Lower bounds from smaller clusters, for charges (+1, −2, +3, −1, −1) of masses (3, 3, 1, 1, 1) in a plane

Five point charges move in a continuous plane, with H = Σ pᵢ²/2mᵢ + Σᵢ<ⱼ qᵢqⱼ/rᵢⱼ and ħ = 1. Particles 1 to 5 have charges +1, −2, +3, −1, −1 and masses 3, 3, 1, 1, 1. E is the bottom of the spectrum, at zero total momentum, with identical particles symmetric in space. Labels such as 12 name groups of particles. Bound E by splitting H.

Bounds are rounded outwards (lower ones down, upper ones up). Gaps, and percentages of them, come from the printed numbers.

If H is split into pieces, E is at least the sum of their ground energies. An attraction −g/r with kinetic energy νk²/2, where the momentum k is conjugate to the separation, has the ground energy −2g²/ν. An isolated pair has ν = 1/mᵢ + 1/mⱼ:
attracting pairs | g | ν | energy alone
12 | 2 | 2/3 | −12
14, 15 | 1 | 4/3 | −1.5
23 | 6 | 4/3 | −54
34, 35 | 3 | 2 | −9

Drop the repulsions (13, 24, 25, 45) and divide each particle's kinetic energy equally among its attractions. Rounded down, the pairs get ν₁₂ = 5/18; ν₁₄ = ν₁₅ = 11/18; ν₂₃ = 0.5; ν₃₄ = ν₃₅ = 5/6, so E ≥ −2[4/(5/18) + 2 × 1/(11/18) + 36/0.5 + 2 × 9/(5/6)] ≥ −222.55. Better, particle 1 gives all to 12; 2 gives 0.25 to 12 and 0.75 to 23; 3 gives all to 23; 4 gives 0.25 to 14 and 0.75 to 34; 5 gives 0.25 to 15 and 0.75 to 35. Then ν₁₂ = 5/12; ν₁₄ = ν₁₅ = 0.25; ν₂₃ = 1.25; ν₃₄ = ν₃₅ = 0.75, and E ≥ −2[4/(5/12) + 2 × 1/0.25 + 36/1.25 + 2 × 9/0.75] = −140.80.

At zero total momentum p₁ can be eliminated, and any combination Σcₙpₙ with cⱼ − cᵢ = 1 (and c₁ = 0) is conjugate to the separation of i and j. A semidefinite program picks
k₁₂ = p₂ + 0.85p₃ + 0.62p₄ + 0.62p₅, ν₁₂ = 0.521
k₁₄ = 0.25p₂ + 0.28p₃ + p₄ + 0.24p₅, ν₁₄ = 0.411
k₁₅ = 0.25p₂ + 0.28p₃ + 0.24p₄ + p₅, ν₁₅ = 0.411
k₂₃ = −0.24p₂ + 0.76p₃ + 0.14p₄ + 0.14p₅, ν₂₃ = 1.249
k₃₄ = −0.09p₂ − 0.26p₃ + 0.74p₄ − 0.05p₅, ν₃₄ = 1.213
k₃₅ = −0.09p₂ − 0.26p₃ − 0.05p₄ + 0.74p₅, ν₃₅ = 1.213
To three decimals, Σνk² is 0.664p₂² + 1.326p₃² + 1.327p₄² + 1.327p₅² + 0.659p₂·p₃ + 0.666p₂·p₄ + 0.666p₂·p₅ + 0.665p₃·p₄ + 0.665p₃·p₅ + 0.665p₄·p₅, and twice the kinetic energy is 0.667p₂² + 1.333p₃² + 1.333p₄² + 1.333p₅² + 0.667p₂·p₃ + 0.667p₂·p₄ + 0.667p₂·p₅ + 0.667p₃·p₄ + 0.667p₃·p₅ + 0.667p₄·p₅. Unrounded, the latter minus the former is positive semidefinite. So E ≥ −2[4/0.521 + 2 × 1/0.411 + 36/1.249 + 2 × 9/1.213] ≥ −112.42.

A triple can also keep part of a repulsion. Each takes a positive part of the kinetic form, which fixes its three ν (rounded here, with their shares of the isolated values; the rest of each is spent in triples that lack that pair). Its energy is at least inf (hφ)/φ for its Hamiltonian h and any φ > 0 (Barta). Here log φ is a polynomial of 255 terms in compactified distances, and Bernstein expansions verify the infimum. With optimized shares:
145: potential −0.53/r₁₄ − 0.53/r₁₅ + 0.69/r₄₅, with ν₁₄ = 0.3647 (27%), ν₁₅ = 0.3647 (27%), ν₄₅ = 0.1069 (5.3%). Its pair 14 alone would have −1.540, and the triple is above −1.577.
123: potential −2/r₁₂ − 2.52/r₂₃ + 2.28/r₁₃, with ν₁₂ = 0.4773 (72%), ν₂₃ = 0.5540 (42%), ν₁₃ = 0.3655 (27%). Its pair 23 alone would have −22.93, and the triple is above −23.167.
234 (and likewise 235): potential −1.74/r₂₃ − 2.31/r₃₄ + 2/r₂₄, with ν₂₃ = 0.3888 (29%), ν₃₄ = 1.0232 (51%), ν₂₄ = 0.4445 (33%). Its pair 23 alone would have −15.57, and the triple is above −16.631.
345: potential −0.24/r₃₄ − 0.24/r₃₅ + 0.31/r₄₅, with ν₃₄ = 0.1479 (7.4%), ν₃₅ = 0.1479 (7.4%), ν₄₅ = 0.0662 (3.3%). Its pair 34 alone would have −0.779, and the triple is above −0.791.
134 (and likewise 135): potential −0.47/r₁₄ − 0.45/r₃₄ + 0.36/r₁₃, with ν₁₄ = 0.4626 (35%), ν₃₄ = 0.4199 (21%), ν₁₃ = 0.0175 (1.3%). Its pair 34 alone would have −0.9645, and the triple is above −1.530, by a smaller φ of 71 terms.
No attraction goes to 124 or 125. So E ≥ −1.577 − 23.167 − 2 × 16.631 − 0.791 − 2 × 1.530 ≥ −61.86.

From above, 300 correlated Gaussians give E ≤ −57.85, in ball arithmetic. Relative to that energy:
pieces | E ≥ | gap | seconds
pairs, equal shares | −222.55 | 285% | –
pairs, tuned shares | −140.80 | 143% | –
pairs, mixed momenta | −112.42 | 94% | 0.04
triples | −61.86 | 6.9% | 250
Thus −61.86 ≤ E ≤ −57.85, from the row for triples. Triples close 93% of the gap that pairs leave.

The rest is uncertified. The triples' own trial energies add up to −61.12, so up to about 18% of their gap comes from bounding them, and the rest from the splitting. With the repulsions dropped, the best triples would give about −109. In the Gaussian state the repulsion is 5.76 (13), 10.7 (24, 25) and 1.63 (45), or 33% of the pairs' gap of 54.57. Each triple's mean in that state exceeds its bound. The last column is the loss, relative to |E|, of the best splitting without that triple and its copies.
triple | mean | excess, over all copies | loss without it
145 | −0.928 | 0.649 | 0.95%
123 | −22.256 | 0.911 | 19%
234 (×2) | −15.962 | 1.338 | 30%
345 | −0.500 | 0.291 | under 0.5%
134 (×2) | −1.122 | 0.816 | 2.1%

The relaxations' optimal ⟨1/r⟩, beside the Gaussian state's:
pairs | coupling | pairs' optimum | triples' optimum | Gaussians
12 | −2 | 15.4 | 3.8 | 2.12
13 | +3 | dropped | 2.2 | 1.92
14, 15 | −1 | 9.73 | 3.8 | 2.62
23 | −6 | 19.2 | 17 | 17.8
24, 25 | +2 | dropped | 3.2 | 2.68
34, 35 | −3 | 9.89 | 4.1 | 2.90
45 | +1 | dropped | 1.4 | 1.63